Two-electron density-matrix bounds for triplet isodiazene (H₂NN), (10e, 9o)

The model geometry, chosen for the triplet, is Cs, with these bond lengths in Å: N1–N2 1.33; N1–H1, N1–H2 1.02. Angles: H1–N1–H2 111°, H1–N1–N2 114°. H is the Coulomb Hamiltonian of 10 electrons in the 9 natural orbitals of a ³A″ CASSCF/cc-pVDZ solution, with 3 inner orbitals (3 a′) kept full. This finite model is defined by its integrals in double precision, and its lower bounds say nothing about the continuum.

Orbitals (Cs labels; main atomic weights):
1 (a′): σ(N–N, N–H); N1 2s 46%, N1 2p 30%
2 (a′): mixed; N1 2p 49%, H 1s 20%
3 (a″): σ(N–H); N1 2p 60%, H 1s 36%
4 (a′): σ(N1–N2); N1 2p 49%, N2 2p 41%
5 (a′): π*(N1–N2); N2 2p 80%, N1 2p 16%
6 (a″): N2 2p
7 (a′): σ*(N1–N2); N2 2p 40%, N1 2p 30%
8 (a″): σ*(N–H); H 1s 58%, N1 2p 37%
9 (a′): σ*(N–H); H 1s 54%, N1 2p 20%

The determinant Φ with occupations |222211000⟩ and unpaired spins up lies at −109.9841 hartree. E is H's lowest triplet eigenvalue, in millihartree (mEh) from there, and −E will be called the correlation energy. How closely does each positivity condition bound E, and what does it forbid?

Energy bounds are rounded outwards (lower ones down, upper ones up). The gaps and percentages that follow come from the printed numbers, and are rounded down where marked ≥.

⟨H⟩ is linear in the one- and two-electron density matrices (the moments), so its minimum under conditions that every state obeys is a lower bound, here certified in interval arithmetic. The minimizing moments are called the optimum. With annihilators a, occupations n = a†a and their total N, ⟨B†B⟩ ≥ 0 for any linear combination B of monomials aa (D), a†a† (Q) or a†a (G). For aaa (T1) or a†aa (T2), the three-electron terms cancel in ⟨B†B + BB†⟩ ≥ 0. With S_z = S = 1, the sum rules are ⟨X(N↑ − 6)⟩ = ⟨X(N↓ − 4)⟩ = ⟨XS₊⟩ = 0 for X = 1 or a†a. They fix 15 ↑↑, 24 ↑↓ and 6 ↓↓ electron pairs, and 3, 15 and 10 hole pairs. The 2,439 distinct moments fill blocks of these sizes.
operators | A′ | A″
D, Q, ΔS_z = 0 | 45 | 36
D, Q, ΔS_z = ±1 | 18 | 18
G, ΔS_z = 0 | 90 | 72
G, ΔS_z = ±1 | 45 | 36
T1, ΔS_z = ±1/2 | 162 | 162
T1, ΔS_z = ±3/2 | 38 | 46
T2, ΔS_z = ±1/2 | 540 | 513
T2, ΔS_z = ±3/2 | 162 | 162

H couples Φ by V = 173 mEh to a function with occupations |222011200⟩ that lies Δ = 1984 above it, so those two alone reach about Δ/2 − √(V² + Δ²/4) = −15. Full CI (3,804 ³A″ functions) gives a state Ψ with the leading weights |222211000⟩ 0.958, |222011200⟩ 0.0056, |211211011⟩ 0.0044, |220211020⟩ 0.0042, |122121100⟩ 0.0031, |212121100⟩ 0.0029 and occupations 1.993, 1.979, 1.976, 1.970, 1.008, 1.001, 0.029, 0.022, 0.022. Ψ proves E ≤ −90.511 and is numerically exact, so a lower bound's gap to that is its own slack. Among cheaper upper bounds, CISD (290 functions) gives −87.0, CISDT (1,246 functions) gives −87.9 and CISDTQ (2,664 functions) gives −90.465, with excitations counted by orbital occupations.

In the ladder, Pauli caps each spin orbital at one electron. An eigenvalue is the least value of a condition's mean square over B with coefficients of norm 1, and the last column has those below −10⁻⁵ of the next two conditions, at each optimum.
conditions | E ≥ | gap | gap over −E | seconds | eigenvalues
D | −7919 | 7828.489 | 8649% | 3.6 | Q −3.9, G −20
D+Pauli | −5683 | 5592.489 | 6179% | 3.8 | Q −1.0, G −7.5
DQ | −851 | 760.489 | 840% | 3.9 | G −1.7, T1 −0.40
DG | −112.4 | 21.889 | 24% | 5.3 | Q −0.020, T1 −0.020
DQG | −105.02 | 14.509 | 16% | 5.7 | T1 −0.0063, T2 −0.011
DQG+T1 | −95.24 | 4.729 | 5.2% | 10 | T2 −0.0018
DQG+T2 | −90.887 | 0.376 | 0.42% | 78 | T1 −0.00004
DQG+T1+T2 | −90.886 | 0.375 | 0.41% | 87 | –

D alone lets orbital 4 [σ(N1–N2)] hold 4.13 electrons, and Pauli closes 29% of the D gap.

The D+Pauli optimum violates Q, for example on orbitals 5 [π*(N1–N2)] and 6 [N2 2p]. For B = a†₅↑a†₆↑, B†B = (1−n₅↑)(1−n₆↑) = 1 − n₅↑ − n₆↑ + n₅↑n₆↑ has the rounded mean 0.000 in Ψ, but −0.924 in that optimum. In all, Q closes 86% of the D+Pauli gap. Imposing this inequality alone gives E ≥ −5632, or 1.1% of the gain from Q. All of Q on these 2 orbitals gives E ≥ −5499, or 3.8% of that gain.

The DQ optimum violates G, for example on orbitals 6 [N2 2p], 7 [σ*(N1–N2)] and 8, 9 [σ*(N–H)]. Take B₁ = a†₆↑a₈↓ and B₂ = a†₇↑a₉↓.
rounded mean of | Ψ | DQ
B₁†B₁ = (1−n₆↑)n₈↓ = n₈↓ − n₆↑n₈↓ | 0.000 | 0.040
B₂†B₂ = (1−n₇↑)n₉↓ = n₉↓ − n₇↑n₉↓ | 0.009 | −0.030
B₁†B₂ = a†₈↓a₆↑a†₇↑a₉↓ = −a†₇↑a†₈↓a₉↓a₆↑ | 0.000 | −0.117
The last column's −0.030 for B₂ is already impossible, and the cross term makes it worse. For B = B₁ + B₂, ⟨B†B⟩ = 0.040 − 0.030 − 2×0.117 = −0.224, against 0.009 in Ψ. In all, G closes 98% of the DQ gap. Imposing this 2×2 block alone gains next to nothing. All of G on these 4 orbitals gives E ≥ −833, or 2.4% of the gain from G.

The DG optimum violates Q, for example on orbitals 1 [σ(N–N, N–H)], 3 [σ(N–H)] and 8 [σ*(N–H)]. Take B₁ = a†₈↑a†₈↓, B₂ = a†₃↑a†₃↓ and B₃ = a†₁↑a†₁↓.
rounded mean of | Ψ | DG
B₁†B₁ = (1−n₈↑)(1−n₈↓) = 1 − n₈↑ − n₈↓ + n₈↑n₈↓ | 0.9833 | 0.9814
B₂†B₂ = (1−n₃↑)(1−n₃↓) = 1 − n₃↑ − n₃↓ + n₃↑n₃↓ | 0.0057 | 0.0053
B₃†B₃ = (1−n₁↑)(1−n₁↓) = 1 − n₁↑ − n₁↓ + n₁↑n₁↓ | 0.0007 | 0.0024
B₁†B₂ = a₈↓a₈↑a†₃↑a†₃↓ = a†₃↑a†₃↓a₈↓a₈↑ | −0.0658 | −0.0771
B₁†B₃ = a₈↓a₈↑a†₁↑a†₁↓ = a†₁↑a†₁↓a₈↓a₈↑ | −0.0154 | −0.0528
B₂†B₃ = a₃↓a₃↑a†₁↑a†₁↓ = a†₁↑a†₁↓a₃↓a₃↑ | 0.0013 | 0.0006
For B = B₁ + 6B₂ + 6B₃, the last column gives ⟨B†B⟩ = 0.9814 + 36×0.0053 + 36×0.0024 − 12×0.0771 − 12×0.0528 + 72×0.0006 = −0.2570, against 0.3329 in Ψ. In all, Q closes 34% of the DG gap. Imposing this 3×3 block alone gives E ≥ −112.2, or 2.7% of the gain from Q. All of Q on these 3 orbitals gives E ≥ −112.2, or 2.7% of that gain.

The DQG optimum violates T1, for example on orbitals 1 [σ(N–N, N–H)], 7 [σ*(N1–N2)] and 8, 9 [σ*(N–H)]. Take B₁ = a₉↑a₈↑a₁↓ and B₂ = a₈↑a₇↑a₁↓ (braces are anticommutators).
rounded mean of | Ψ | DQG
{B₁†, B₁} = n₁↓n₈↑n₉↑ + (1−n₁↓)(1−n₈↑)(1−n₉↑) = 1 − n₁↓ − n₈↑ − n₉↑ + n₁↓n₈↑ + n₁↓n₉↑ + n₈↑n₉↑ | 0.0046 | 0.0027
{B₂†, B₂} = n₁↓n₇↑n₈↑ + (1−n₁↓)(1−n₇↑)(1−n₈↑) | 0.0030 | 0.0015
{B₁†, B₂} = −[n₁↓n₈↑ − (1−n₁↓)(1−n₈↑)]a†₉↑a₇↑ = (1 − n₁↓ − n₈↑)a†₉↑a₇↑ | 0.0006 | 0.0032
In the last column the cross term's size exceeds the Cauchy–Schwarz limit √(0.0027×0.0015) = 0.0020. For B = B₁ − B₂, ⟨B†B + BB†⟩ = 0.0027 + 0.0015 − 2×0.0032 = −0.0022, against 0.0064 in Ψ. In all, T1 closes 67% of the DQG gap. Imposing this 2×2 block alone gains next to nothing. All of T1 on these 4 orbitals gives E ≥ −105.00, or 0.2% of the gain from T1.

The DQG optimum violates T2, for example on orbitals 1 [σ(N–N, N–H)], 4 [σ(N1–N2)], 5 [π*(N1–N2)], 7 [σ*(N1–N2)] and 8 [σ*(N–H)]. Take B₁ = a†₇↑a₈↑a₅↓ and B₂ = a†₄↑a₈↑a₁↓.
rounded mean of | Ψ | DQG
{B₁†, B₁} = n₅↓(1−n₇↑)n₈↑ + (1−n₅↓)n₇↑(1−n₈↑) = n₇↑ − n₅↓n₇↑ + n₅↓n₈↑ − n₇↑n₈↑ | 0.0119 | 0.0150
{B₂†, B₂} = n₁↓(1−n₄↑)n₈↑ + (1−n₁↓)n₄↑(1−n₈↑) | 0.0036 | −0.0003
{B₁†, B₂} = [n₈↑ + (1−n₈↑)]a†₄↑a†₅↓a₇↑a₁↓ = a†₄↑a†₅↓a₇↑a₁↓ | 0.0040 | 0.0048
The last column's −0.0003 for B₂ is already impossible, and the cross term makes it worse. For B = B₁ − 2B₂, ⟨B†B + BB†⟩ = 0.0150 − 4×0.0003 − 4×0.0048 = −0.0054, against 0.0103 in Ψ. In all, T2 closes 97% of the DQG gap. Imposing this 2×2 block alone gives E ≥ −105.00, or 0.1% of the gain from T2. All of T2 on these 5 orbitals gives E ≥ −104.87, or 1.1% of that gain.

T2 closes 92% of the DQG+T1 gap. Its eigenvalue −0.0018 at that optimum belongs to B = 0.39 n₇↓a₄↓ − 0.22 n₉↑a₄↓ − 0.21 n₈↑a₄↓ − 0.19 n₃↓a₄↓ + 0.19 n₉↑a₂↓ + …

The optima's moments, here and above, are uncertified. In this selection, n with no arrow counts both spins, and S is an orbital's spin.
rounded mean of | Ψ | DQG+T1+T2 | DQG+T1 | DQG | DQ
n₁ | 1.993 | 1.992 | 1.990 | 1.985 | 1.647
n₂ | 1.979 | 1.979 | 1.977 | 1.974 | 1.617
n₃ | 1.976 | 1.976 | 1.974 | 1.973 | 1.536
n₄ | 1.970 | 1.970 | 1.968 | 1.966 | 1.580
n₅ | 1.008 | 1.008 | 1.008 | 1.010 | 0.926
n₆ | 1.001 | 1.001 | 1.002 | 1.003 | 1.036
n₇ | 0.029 | 0.030 | 0.032 | 0.034 | 0.507
n₈ | 0.022 | 0.022 | 0.025 | 0.028 | 0.571
n₉ | 0.022 | 0.022 | 0.024 | 0.027 | 0.579
a†₇↑a†₇↓a₄↓a₄↑ | −0.075 | −0.075 | −0.077 | −0.083 | −0.179
a†₈↑a†₈↓a₃↓a₃↑ | −0.066 | −0.066 | −0.070 | −0.070 | −0.135
a†₉↑a†₉↓a₂↓a₂↑ | −0.046 | −0.046 | −0.049 | −0.055 | −0.088
S₅·S₆ | 0.247 | 0.247 | 0.246 | 0.244 | 0.034
S₄·S₇ | −0.006 | −0.006 | −0.006 | −0.007 | 0.019

So −90.886 ≤ E ≤ −90.511. CISD provably holds at least 87.0/105.02 ≥ 82.8% of the correlation energy by DQG, and 87.0/90.886 ≥ 95.7% by DQG+T1+T2.